A moment bootstrap for the attractive Hubbard model on the ladder with decorated rungs at n = 1

Spin-½ electrons move on an infinite one-dimensional lattice with sites A, B and C in each cell. Each cell's bonds, with the far end's cell offset in brackets, are of two types:
  α (legs): A–A(1), C–C(1), with t = 1
  β (rungs): A–B, B–C, with t = 0.5
Coordination numbers are 3 for A and C, and 2 for B.

  H = −Σ_bonds t T_ij + Σ_sites (U/2) q_i²,

with T_ij = Σ_σ (c†_iσ c_jσ + h.c.) and q_i = n_i − 1. Here U = −3. There is n = 1 electron per site, and e is the ground-state energy per site. Which families of operators raise the lower bound on e most?

Bounds on e are rounded outwards (lower ones down, upper ones up). Gaps and percentages come from the rounded bounds.

For any operators O_a, the matrix ⟨O_a† O_b⟩ is positive semidefinite. The expectation values (moments) of a ground state averaged over the symmetries of H, particle–hole included, obey this. So the least energy of all symmetric moments that do, and that have the given density, is a lower bound, which a sum of squares certifies. Sites are named by position, so B1 is site B of cell 1. The equations of motion
  [c↑(A1), H] = −[c↑(A0) + c↑(A2)] − 3(n↓(A1) − ½) c↑(A1) − 0.5 c↑(B1),
  [c↑(B0), H] = −0.5 [c↑(A0) + c↑(C0)] − 3(n↓(B0) − ½) c↑(B0)
suggest which O to try.

Positive density matrices on single bonds, kept throughout, give e ≥ −2.88601. At that optimum the amplitudes g = ⟨c†_i↑ c_j↑⟩ around site A have Σg² = 3 × 0.4682² ≈ 0.658, above Pauli's limit ⟨n↑⟩(1 − ⟨n↑⟩) = 0.500 × 0.500 ≈ 0.250. Operators are taken from windows: those of radius 0 to 2, counted in bonds, around the sites A0 A1 A2 A3 A4 A5 A6 A7 hold 8, 18 and 30 sites. Taking as O every c_i and c†_i in the largest window gives −2.46633. That optimum has Σg² = 2 × 0.274² + 0.268² ≈ 0.222. The site is empty, spin up, spin down or doubly occupied with probabilities 0.459, 0.041, 0.041 and 0.459, for which Cauchy–Schwarz allows 0.041(√0.459 + √0.459)² ≈ 0.075, so no state has these moments. Adding b_iσ = (2n_i,−σ − 1)c_iσ gives −2.13765. With windows of radius 0, 1 and 2 this bound is −2.47471, −2.16869 and −2.13765.

Upper bounds come from trial states. Uncorrelated sites, filled at random so as to minimize just the on-site terms, have energy −1.5. A BCS state (on-site pair amplitudes up to 0.45) gives e ≤ −1.98662. Matrix-product states of bond dimension 16, 40 and 100 give e ≤ −2.02741, −2.03784 and −2.04357. A gap is the distance from a lower bound to −2.04357, relative to the energy −1.5 + 2.04357 = 0.54357 gained over the uncorrelated sites.

Each round now tries every remaining family and keeps the best. One-site operators fill the window of radius 2, and the others that of radius 1, which has 17 bonds. Here a pair i, j is a bond; a triple i, j, k is any three connected sites; S is the spin. Adjoints and all spin components are included. The 4-site ρ is the density matrix of the sites A0 A1 B1 A2. A ground state also has ⟨[H, O]⟩ = 0, which is tried for number-conserving O of low degree whose equation needs no new moments. Trials above a size limit were skipped. Each entry is the rise of the rounded lower bound, in percent of the distance 0.09408 from −2.13765 to the upper bound, and 0 stands for anything under 0.05.
family | new moments at first | round 1 | round 2 | round 3 | round 4 | round 5 | round 6
{n_i, n_i², S_i, c†_i c_j} | 258 | 0 | 0 | 0 | 0 | 0 | 0.3
{c_i c_i, c_i c_j} | 85 | 0 | 0 | 0 | 0 | 0 | 0
q_i c_j | 142 | 13.3 | 8.8 | 6.0 | 10.7 | kept | kept
S_i c_j | 178 | 17.3 | kept | kept | kept | kept | kept
c†_i c_j c_j | 141 | 10.6 | 4.8 | 9.4 | kept | kept | kept
S_i S_j | 67 | 0 | 0 | 0 | 0 | 0 | 0
q_i q_j | 25 | 0 | 0 | 0 | 0 | 0 | 0
{c†_i b_j, b†_i b_j} | 379 | 0 | 0 | 0 | 0 | 0 | 0
c†_i c_j c_k | 1213 | 5.4 | not tried | not tried | not tried | not tried | not tried
c_i c_j c_k | 126 | 0 | 0 | 0 | 0 | 0 | 0
4-site ρ | 256 | 11.7 | 12.6 | kept | kept | kept | kept
⟨[H, O]⟩ = 0 | 0 | 0 | 0.6 | 1.3 | 0.5 | 1.3 | kept

In the ladder each row adds to those above it. The last columns are some uncertified means at one optimum. Sums and limits use their unrounded values.
added | moments | largest matrix | seconds for this solve alone | lower bound | gap | q_i² on A and C | q_i² on B | T_ij on α | T_ij on β | S_i·S_j on β | Σg² | its Cauchy–Schwarz limit
bonds only | 14 | 4 | <0.1 | −2.88601 | 155% | 0.676 | 0.676 | 1.873 | 1.873 | −0.243 | 0.658 | 0.219
c_i | 34 | 30 | <0.1 | −2.46633 | 78% | 0.918 | 0.922 | 1.095 | 1.071 | −0.058 | 0.222 | 0.075
b_i | 78 | 60 | <0.1 | −2.13765 | 17% | 0.765 | 0.917 | 1.027 | 0.686 | −0.045 | 0.161 | 0.180
S_i c_j | 256 | 94 | 0.2 | −2.12138 | 14% | 0.739 | 0.922 | 1.045 | 0.672 | −0.028 | 0.165 | 0.193
4-site ρ | 502 | 94 | 0.4 | −2.10948 | 12% | 0.731 | 0.914 | 1.039 | 0.687 | −0.032 | 0.164 | 0.197
c†_i c_j c_j | 690 | 128 | 0.7 | −2.10061 | 10% | 0.727 | 0.908 | 1.036 | 0.688 | −0.032 | 0.164 | 0.199
q_i c_j | 934 | 162 | 2 | −2.09052 | 8.6% | 0.724 | 0.907 | 1.034 | 0.671 | −0.032 | 0.162 | 0.200
⟨[H, O]⟩ = 0 | 934 | 162 | 1 | −2.08927 | 8.4% | 0.717 | 0.906 | 1.049 | 0.661 | −0.031 | 0.165 | 0.203
{n_i, n_i², S_i, c†_i c_j} | 1177 | 162 | 2 | −2.08901 | 8.4% | 0.716 | 0.905 | 1.050 | 0.662 | −0.031 | 0.165 | 0.203
A spin with three neighbours has Σ_j S_i·S_j ≥ −1.25. In the row 'c_i', site A holds a spin with probability 0.082, which allows −0.103, yet the sum is −0.181. The later rows respect this to 0.01 at that site.

From the bound −2.08901 after round 6, leaving out c_i costs 0.05471; b_i costs 0.03100; c†_i c_j c_j costs 0.01412; q_i c_j costs 0.01115; S_i c_j costs 0.00610; 4-site ρ costs 0.00451; ⟨[H, O]⟩ = 0 costs 0.00151; {n_i, n_i², S_i, c†_i c_j} costs 0.00026.

The gap 0.04544 of the best bound splits among the terms of H by the difference of their uncertified means:
term | coefficient per site | mean in the bound | in the best trial state | part of the gap
q_i² on A and C | −1 | 0.7159 | 0.7202 | −0.004
q_i² on B | −0.5 | 0.9053 | 0.8987 | 0.003
T_ij on α bonds | −2/3 | 1.0497 | 1.0132 | 0.024
T_ij on β bonds | −1/3 | 0.6622 | 0.5955 | 0.022

Result: −2.08901 ≤ e ≤ −2.04357, a gap of 8.4%. The best mean-field energy found, −1.98662, is too high by 0.05695 to 0.10239.